Ground-state conditions on ⟨X⟩ for the transverse-field Ising ferromagnet on the triangle-decorated quartz net, J = (−1, −1), h = 3

Spins 1/2 with Pauli matrices X, Y, Z sit on the infinite quartz net with an extra site joined to both ends of every bond. Its 3D cell has nine sites (A1 to A3, B1 to B6), and A2(0,−1,0) is A2 shifted by (0,−1,0) cells. Each cell's 18 bonds form two symmetry classes:
class 1, J₁ = −1: A1–A2, A1–A2(0,−1,0), A1–A3, A1–A3(−1,−1,0), A2–A3(0,0,1), A2–A3(−1,0,1) (original bonds, making a connected net)
class 2, J₂ = −1: A1–B1, A1–B2, A1–B3, A1–B4, A2–B2, A2–B4(0,1,0), A2–B5, A2–B6, A3–B1(1,1,0), A3–B3, A3–B5(0,0,−1), A3–B6(1,0,−1) (making a connected net)
H = Σ J ZᵢZⱼ − h Σ Xᵢ counts each bond once, with h = 3. Bound x(B), the mean of ⟨X⟩ over the B sites, from both sides, for every periodic state that has the least energy per site, e.

Bounds and ranges are rounded outwards (lower ends down, upper ends up). Widths and percentages come from the printed numbers.

Let z₁, z₂ be the means of ⟨ZZ⟩ over each class and x(A), x(B) those of ⟨X⟩ over each letter's sites. Then e = −(2/3)z₁ − (4/3)z₂ − x(A) − 2x(B). A ground state is stationary, ⟨[H, O]⟩ = 0 for any local O. It is also stable, ⟨P†[H, P]⟩ ≥ 0, as no local operator P can lower its energy (Bratteli–Kishimoto–Robinson). Both conditions are linear in the state, so they survive averaging over symmetries.

Call B1 site 0 and its neighbours A1, A3(−1,−1,0) sites 1 to 2. Then
  [H, Z₀]/2i = 3Y₀
  [H, Y₀]/2i = −3Z₀ + X₀Z₁ + X₀Z₂
For P = aZ₀ + ibY₀, stability reads a²(3x(B)) + 2ab(3) + b²(3x(B) + 2z₂) ≥ 0 for all real a and b. So x(B) > 0 and, since |⟨ZZ⟩| ≤ 1, the determinant gives 3x(B)² + 2x(B) ≥ 3. That alone proves x(B) ≥ 0.720.
Stationarity of Y₀Z₁, with equivalent strings merged, is
  x(B) + 3⟨Y₀Y₁⟩ − 3z₂ + ⟨X₀Z₁Z₂⟩ = 0.

Any state bounds e from above. These repeat a unit along the given cell vectors, perhaps with commuting or disjoint gates on top, so that interval arithmetic can evaluate them on the infinite lattice.
optimized unit | repeated by | e ≤
nine unentangled spins | (1,0,0) (0,1,0) (0,0,1) | −3.3100
nine spins with 18 commuting gates exp(−iθSᶻSᶻ), one a bond, in local axes | (1,0,0) (0,1,0) (0,0,1) | −3.3263
one 15-site and one 12-site cluster | (2,1,0) (1,2,0) (0,0,1) | −3.3207
one 15-site and one 12-site cluster joined by six 4-site gates | (2,1,0) (1,2,0) (0,0,1) | −3.3269

The matrix ⟨P†Q⟩ over any list of operators is positive semidefinite in every state. A ground state averaged over symmetries keeps its energy, so entries can be equated under translations and 12 point operations, and many vanish or coincide by spin symmetries and time reversal. Optimizing over the remaining entries, or moments, is a semidefinite program, whose dual certificate is verified in interval arithmetic. Lists are centred on A1 and B1, with 1 included, and reach is the sum of an operator's sites' distances from the centre, in bonds. This positivity uses X, Y, Z to reach 2 (99+45); H's own bond strings to reach 3 (36+15); other Pauli strings on bonds to reach 2 (96+24). Stability uses X, Y, Z to reach 1 (27+9); bond strings to reach 1 (72+18). The equations come from those short products O of two listed operators whose commutator needs no new moment. Each row minimizes and maximizes x(B), and also e where no trial energy is assumed.
row | constraints | moments | equations | x(B) | width, of the possible 2 | e | seconds for x(B)
1 | positivity, and e at most the unentangled state's | 1200 | 0 | 0.781 to 0.945 | 8.2% | ≥ −3.3404 | 2
2 | positivity, and e at most the best trial state's | 1200 | 0 | 0.815 to 0.925 | 5.5% | ≥ −3.3404 | 3
3 | positivity and stationarity, with no trial state | 1200 | 51 | −0.994 to 0.982 | 99% | −3.3392 to 3.1499 | 3
4 | row 3, and stability for P on one site | 1200 | 51 | 0.856 to 0.965 | 5.5% | −3.3392 to −3.0165 | 3
5 | row 3, and stability for sums of one-site operators | 1200 | 51 | 0.864 to 0.961 | 4.9% | −3.3392 to −3.1144 | 3
6 | row 5, with bond strings in those sums | 1442 | 84 | 0.870 to 0.959 | 4.5% | −3.3386 to −3.1710 | 8
7 | row 6 without stationarity | 1442 | 0 | 0.870 to 0.962 | 4.6% | −3.3400 to −3.1649 | 4
8 | row 6, and e at most the best trial state's | 1442 | 84 | 0.870 to 0.890 | 1.0% | ≥ −3.3386 | 6
9 | row 8 with longer lists | 3282 | 149 | 0.870 to 0.883 | 0.65% | ≥ −3.3340 | 55

Row 9 takes X, Y, Z to reach 3 (297+153); H's own bond strings to reach 4 (48+21) for positivity. The trial energy alone (row 2) leaves a window of 0.11, stability and stationarity alone (row 6) leave 0.089, and together (row 8) they leave 0.02. With no wavefunction at all, the conditions prove e ≤ −3.1710, which is weaker than even the unentangled state.

The rows' certificates aren't printed. Row 9 gives the best lower bound on e, and a trial state the best upper one. So −3.3340 ≤ e ≤ −3.3269, which is 0.0169 to 0.0240 below the unentangled state's −3.3100. Quantum Monte Carlo on 1296 sites at temperature 1/10 gives an uncertified −3.3291 ± 0.0008.
The result is 0.870 ≤ x(B) ≤ 0.883, from row 9. The unentangled state has 0.863, which is ruled out, and the best trial state has 0.871. Row 8 also bounds other symmetry-averaged means:
mean | proved range
z₁ | 0.647 to 0.733
z₂ | 0.399 to 0.441
x(A) | 0.514 to 0.585
ZZ on A1–B5 (2 steps apart) | 0.348 to 0.416
ZZ on A1–A2(0,0,−1) (2 steps apart) | 0.594 to 0.731
ZZ on A1–A2(1,0,0) (3 steps apart) | 0.551 to 0.752

At other fields, row 6 needs no trial state to give:
h | x(B) | e | width of e's range, relative to its lower end
1 | 0.451 to 0.776 | −2.1799 to −1.3001 | 40%
2 | 0.726 to 0.908 | −2.6565 to −2.2242 | 16%
4 | 0.948 to 0.979 | −4.1758 to −4.1334 | 1.0%
5 | 0.982 to 0.988 | −5.1183 to −5.1087 | 0.19%
7 | 0.993 to 0.994 | −7.0783 to −7.0769 | 0.020%